A metal ion with 8 nuclei, in a field

An electron spin 1/2 has H = 500 Sᶻ + Σ A S·I (model values, MHz) with 1 × ⁵⁹Co (I = 7/2, A = 30), 2 × ¹H (I = 1/2, A = 20), 1 × ¹H (I = 1/2, A = −1) and 4 × ¹⁴N (I = 1, A = −2). Bound the lowest energy E at M = Sᶻ + Σ Iᶻ = −7/2, 1/2 and 13/2.

Bounds are rounded outwards (lower ones down, upper ones up), and the pieces' minima and the coefficients in Hψ/ψ are rounded down. Gains and percentages come from the printed bounds.

A star of bonds has no sign problem, so by Perron–Frobenius each group's total spin K is maximal in the lowest state, K = (7/2, 1, 1/2, 4). Give each a piece A S·K + βSᶻ − μm, with m = Sᶻ + Kᶻ. These sum to H − μM if Σβ = 500 + 3μ, and then E ≥ μM + the sum of their minima. Their lower Breit–Rabi levels are −A/4 − μm − ½√(A²(K+½)² + 2Aβm + β²), or AK/2 ± β/2 − μm in the stretched states m = ±(K+½). With μ = 0, β = (352, 148, 0, 0) gives E ≥ −232.036 − 85.256 − 0.250 − 4.000 = −321.542 at every M.

Barta's bound is E ≥ min Hψ/ψ for any ψ > 0, with the off-diagonal elements made negative. View a group as 2K qubits with n up, and take ψ = Π zⁿ. To the diagonal energy, flip-flops add −Σ|A|z(2K − n)/2 with the electron up, and −Σ|A|n/(2z) with it down.

M = −7/2. The basis state Sᶻ = −1/2, Kᶻ = (5/2, −1, −1/2, −4) gives E ≤ −(500 + 30×5/2 − 20×1 + 1×1/2 + 2×4)/2 = −281.75. With μ = −13 the minima are:
  A = 30, β = 420, at m = 2: −7.5 + 26 − ½√(120² + 50400 + 420²) ≥ −227.061
  A = 20, β = 74, at m = −3/2 (stretched): 10 − 37 − 19.5 ≥ −46.500
  A = −1, β = −13, at m = −1 (stretched): −0.25 + 6.5 − 13 ≥ −6.750
  A = −2, β = −20, at m = −9/2 (stretched): −4 + 10 − 58.5 ≥ −52.500
So E ≥ −227.061 − 46.500 − 6.750 − 52.500 + 45.5 = −287.311. With z = (4.4, 1.2, 0.026, 0.052), Hψ/ψ is at least:
  electron up, Σn = 5: −294.679 + 81n₁ + 22n₂ − 0.487n₃ − 0.948n₄, least at (0, 0, 0, 5): −299.419
  electron down, Σn = 6: −191.75 − 18.41n₁ − 18.334n₂ − 18.731n₃ − 18.231n₄, least at (5, 0, 1, 0): −302.531
So E ≥ −302.531 by Barta. Diagonalizing 60 states certifies [−287.1216, −287.1215], with ⟨Kᶻ⟩ ≈ (2.36, −0.87, −0.50, −4.00).

M = 1/2. The basis state Sᶻ = −1/2, Kᶻ = (7/2, 1, 1/2, −4) gives E ≤ −(500 + 30×7/2 + 20×1 − 1×1/2 + 2×4)/2 = −316.25. With μ = 0.45 the minima are:
  A = 30, β = 344.35, at m = 3: −7.5 − 1.35 − ½√(120² + 61983 + 344.35²) ≥ −229.622
  A = 20, β = 145, at m = 1/2: −5 − 0.225 − ½√(30² + 2900 + 145²) ≥ −84.005
  A = −1, β = 5, at m = −1 (stretched): −0.25 − 2.5 + 0.45 ≥ −2.300
  A = −2, β = 7, at m = −9/2 (stretched): −4 − 3.5 + 2.025 ≥ −5.475
So E ≥ −229.622 − 84.005 − 2.300 − 5.475 + 0.225 = −321.177. With z = (4.2, 4.2, 110, 2), Hψ/ψ is at least:
  electron up, Σn = 9: −404.25 + 78n₁ + 52n₂ + 54.5n₃ + n₄, least at (0, 1, 0, 8): −344.25
  electron down, Σn = 10: −191.75 − 18.572n₁ − 12.381n₂ + 0.495n₃ + 0.5n₄, least at (7, 2, 1, 0): −346.021
So E ≥ −346.021 by Barta. Diagonalizing 90 states certifies [−319.1120, −319.1119], with ⟨Kᶻ⟩ ≈ (3.50, 1.00, 0.50, −4.00).

M = 13/2. The basis state Sᶻ = −1/2, Kᶻ = (7/2, 1, 1/2, 2) gives E ≤ −(500 + 30×7/2 + 20×1 − 1×1/2 − 2×2)/2 = −310.25. With μ = 1 the minima are:
  A = 30, β = 316, at m = 3: −7.5 − 3 − ½√(120² + 56880 + 316²) ≥ −217.343
  A = 20, β = 135, at m = 1/2: −5 − 0.5 − ½√(30² + 2700 + 135²) ≥ −79.367
  A = −1, β = 5, at m = 0: 0.25 − ½√(1² + 5²) ≥ −2.300
  A = −2, β = 47, at m = 1/2: 0.5 − 0.5 − ½√(9² − 94 + 47²) ≥ −23.431
So E ≥ −217.343 − 79.367 − 2.300 − 23.431 + 6.5 = −315.941. With z = (12.9, 19.9, 419, 210), Hψ/ψ is at least:
  electron up, Σn = 15: −3450.25 + 208.5n₁ + 209n₂ + 209n₃ + 209n₄, least at (7, 2, 1, 5): −318.75
  electron down, Σn = 16: −191.75 − 16.163n₁ − 10.503n₂ + 0.498n₃ + 0.995n₄, least at (7, 2, 1, 6): −319.429
So E ≥ −319.429 by Barta. Diagonalizing 24 states certifies [−313.1991, −313.1990], with ⟨Kᶻ⟩ ≈ (3.50, 1.00, 0.50, 2.00).

Each bound's distance from the upper end of E's enclosure, relative to that end's gain below the basis state. The last two bounds optimize a log ψ that is quadratic in the n's:
M | gain | pieces | Barta | quadratic, lower | quadratic, upper
−7/2 | 5.3715 | 3.5% | 287% | −287.1251 (0.067%) | −287.1212 (<0.01%)
1/2 | 2.8619 | 72% | 940% | −319.152 (1.4%) | −319.1119 (<0.01%)
13/2 | 2.949 | 93% | 211% | −313.274 (2.5%) | −313.1990 (<0.01%)